Bosons in a Landau level at ν = 1 with V₀, V₂, V₄ and V₆ repulsion: bounds in the thermodynamic limit

Bosons are restricted to a Landau level of the infinite plane, at filling ν = 1. Pairs of relative angular momentum m have the energies V₀ = 1, V₂ = 0.6, V₄ = 0.4 and V₆ = 0.2, and the others none. The magnetic length is 1. Bound e, the least energy per particle of a translation-invariant state.

Bounds are rounded outwards (lower ones down, upper ones up). Gaps come from the printed numbers.

Uncorrelated bosons have e₀ = 2ν Σ V_m = 4.4. A condensate with one vortex per cell has e = ν Σ_G u(G) over the reciprocal lattice, with u = Σ V_m L_m(G²) exp(−G²/2) = (11/5 − 4 G² + 3 G⁴ − (14/15) G⁶ + (17/120) G⁸ − (1/100) G¹⁰ + (1/3600) G¹²) exp(−G²/2). Averaged over translations, these bound e from above. Each u is taken at the unrounded G, and r collects the further shells and the rounding.
Triangular, G ≈ 0, 2.69, 4.67, 5.39: 1·[2.2 + 6·0.177 + 6·0.0787 + 6·0.0201 + r] ≤ 3.857, with r ≈ 0.0013.
Square, G ≈ 0, 2.51, 3.54, 5.01: 1·[2.2 + 4·0.171 + 4·0.124 + 4·0.0461 + r] ≤ 3.652, with r ≈ 0.087.
Rectangular of aspect 4.75 (the best of 32 further shapes), G ≈ 0, 1.15, 2.30, 3.45: 1·[2.2 + 2·0.203 + 2·0.172 + 2·0.130 + r] ≤ 3.492, with r ≈ 0.2811.

The pair projector on m has the Fourier transform 4π L_m(q²) exp(−q²/2), with Laguerre's L_m. A positive-definite interaction costs at least its Hartree energy less its self-energy, which for that projector is ν − (−1)^m per particle. Pairs with odd m don't occur, so their energies can be changed freely, and the others can be lowered. So use any pair energies w_m with w_m ≤ V_m for even m and P(x) = Σ w_m L_m(x) ≥ 0 for x = q² ≥ 0. Then e ≥ 2 Σ_odd w_m.
With w₀, …, w₃ = 1, 0.41, 0.29, 0, Σ w_m L_m(x) = 1.7 − 0.99 x + 0.29 x²/2!. An exact root count shows P ≥ 0, with a local minimum of 0.010 at q ≈ 1.85. So e ≥ 0·1.29 + 2·0.41 ≥ 0.820.
With w₀, …, w₉ = 1, 0.5783, 0.5565, 0.366, 0.337, 0.2372, 0.2, 0.0786, 0, −0.0095, Σ w_m L_m(x) = 3.3441 − 6.988 x + 10.3571 x²/2! − 10.039 x³/3! + 6.077 x⁴/4! − 1.8908 x⁵/5! − 0.0478 x⁶/6! + 0.2634 x⁷/7! − 0.0855 x⁸/8! + 0.0095 x⁹/9!. An exact root count shows P ≥ 0, with local minima of 0.00017 at q ≈ 1.14, 0.00032 at q ≈ 2.26, 0.015 at q ≈ 3.60 and 56 at q ≈ 5.50. So e ≥ 0·2.0935 + 2·1.2506 ≥ 2.501.

The table gives the best such bound, with w_m to six places, as more m are used, so its rows are separate certificates that can beat the more coarsely rounded working above. It also describes the dual optimum (uncertified): the rings where P = 0, which carry all its structure factor, and its pairs per particle in each channel, which would be 2 without correlations.
m ≤ | e ≥ | gap | first rings, q | pairs, m = 0, 2, … | time
1 | 0.000 | 385% | – | – | 80 ms
3 | 0.828 | 293% | 1.85 | 0.83, 0 | 0.2 s
5 | 1.554 | 213% | 1.41, 2.95 | 1.55, 0, 0 | 0.3 s
7 | 2.241 | 138% | 1.19, 2.40, 3.85 | 2.24, 0, 0, 0 | 0.3 s
9 | 2.502 | 109% | 1.14, 2.27, 3.60 | 2.47, 0, 0, 0.16 | 0.3 s
13 | 2.513 | 108% | 1.14, 2.26, 3.59 | 2.48, 0, 0, 0.18 | 0.4 s
21 | 2.519 | 107% | 1.14, 2.25, 3.58 | 2.49, 0, 0, 0.16 | 0.9 s
33 | 2.525 | 106% | 1.14, 2.26, 3.57 | 2.46, 0, 0, 0.36 | 2 s
So 2.525 ≤ e ≤ 3.492, with the lower bound from the row m ≤ 33, whose own certificate isn't printed. Gaps are shares of e₀ − 3.492 = 0.908, and include the trial state's error.

Other fillings, with m ≤ 21:
ν | e ≥ | e ≤ | best state tried
2/3 | 1.408 | 2.328 | rectangular of aspect 4.75
3/2 | 4.197 | 5.237 | rectangular of aspect 4.75
3 | 9.234 | 10.474 | rectangular of aspect 4.75
6 | 19.307 | 20.947 | rectangular of aspect 4.75
20 | 66.318 | 69.823 | rectangular of aspect 4.75